Stability against breakup of charges (+4, −2, −1, −1) of masses (1.5, 1.5, 1, 1)

Four point charges move in continuous three-dimensional space, with H = Σ pᵢ²/2mᵢ + Σᵢ<ⱼ qᵢqⱼ/rᵢⱼ and ħ = 1. Particles 1 to 4 have charges +4, −2, −1, −1 and masses 1.5, 1.5, 1, 1. E is the bottom of the spectrum, at zero total momentum, with identical particles symmetric in space. Labels such as 12 name groups of particles. Is there a bound state, and by how much?

All bounds are rounded outwards (lower ones down, upper ones up). Percentages come from the printed numbers and, except the first trial function's, are rounded down.

By the HVZ theorem the continuum starts at the lowest breakup into two fragments. A trial energy proves binding only against lower bounds on those. A fragment with no attraction counts as 0, and a pair with attraction −g/r and ν = 1/mᵢ + 1/mⱼ has −g²/(2ν). Triples are bounded below by a verified local energy (Barta) or by their pairs. Upper bounds come from Gaussians or from their own breakups. Rounded outwards:
12: g = 8, ν = 4/3, energy −24
13, 14: g = 4, ν = 5/3, energy −4.8
123, 124: [−25.6372, −25.5864], at least 6.6% below its pair 12
134: [−8.3522, −8.3395], at least 73% below its pair 13

The breakups, up to symmetry, are:
fragments | their charges | energy
123 + 4 | +1, −1 | [−25.6372, −25.5864]
12 + 34 | +2, −2 | −24
134 + 2 | +2, −2 | [−8.3522, −8.3395]
13 + 24 | +3, −3 | −4.8
234 + 1 | −4, +4 | 0
The lowest is 123 + 4. If the lowest breakup has oppositely charged fragments, their 1/r tail binds them. Here every breakup is of that type. So the system is bound whatever a trial function gives.

A first trial function is exp(−Σ aᵢⱼrᵢⱼ²), with a₁₂ = 10, a₁₃ = a₁₄ = 0.31 and the rest zero. Its kinetic energy is (3/2)Σaν ≈ (3/2)(10 × 4/3 + 2 × 0.31 × 5/3) ≈ 21.55. Each ⟨1/r⟩ is √(8/(πΩ)), where Ω is the pair's resistance in a network of conductances aᵢⱼ: Ω₁₂ = 0.1000, Ω₁₃ = Ω₁₄ = 3.226, Ω₂₃ = Ω₂₄ = 3.326, Ω₃₄ = 6.452. The potential energy is −8 × 5.046 − 8 × 0.8885 + 4 × 0.8750 + 0.6282 ≈ −43.35. The total, about −21.80, is 15% short of −25.6372.

Sums of such Gaussians, symmetrized and with every aᵢⱼ locally optimized as a random search adds terms, under a growing cap on their widths, give in ball arithmetic the upper bounds U. Margins are relative, and rounded down.
Gaussians | U | margin below −25.6372 | below −25.5864 (no proof) | seconds
1 | −22.28 | −13.1% | −13.0% | 0.01
3 | −25.76 | 0.478% | 0.678% | 0.06
8 | −26.20 | 2.19% | 2.39% | 0.2
20 | −26.2816 | 2.51% | 2.71% | 0.8
60 | −26.2981 | 2.57% | 2.78% | 2.0
200 | −26.2991 | 2.58% | 2.78% | 9.7

U first passes −25.6372 with three Gaussians. The system is bound, by at least 0.661. A separate splitting of H into triples gives E ≥ −26.482, so the binding energy is at most 0.896.

In the last trial state (⟨1/r⟩ is rounded so as to raise the energy, and ⟨r⟩ is uncertified):
pairs | qᵢqⱼ | ⟨1/r⟩ | ⟨r⟩ | ⟨r⟩ of the pair alone
12 | −8 | 5.9557 | 0.253 | 0.250
13, 14 | −4 | 1.3518 | 1.18 | 0.625
23, 24 | +2 | 1.2703 | 1.19 | –
34 | +1 | 0.78134 | 1.72 | –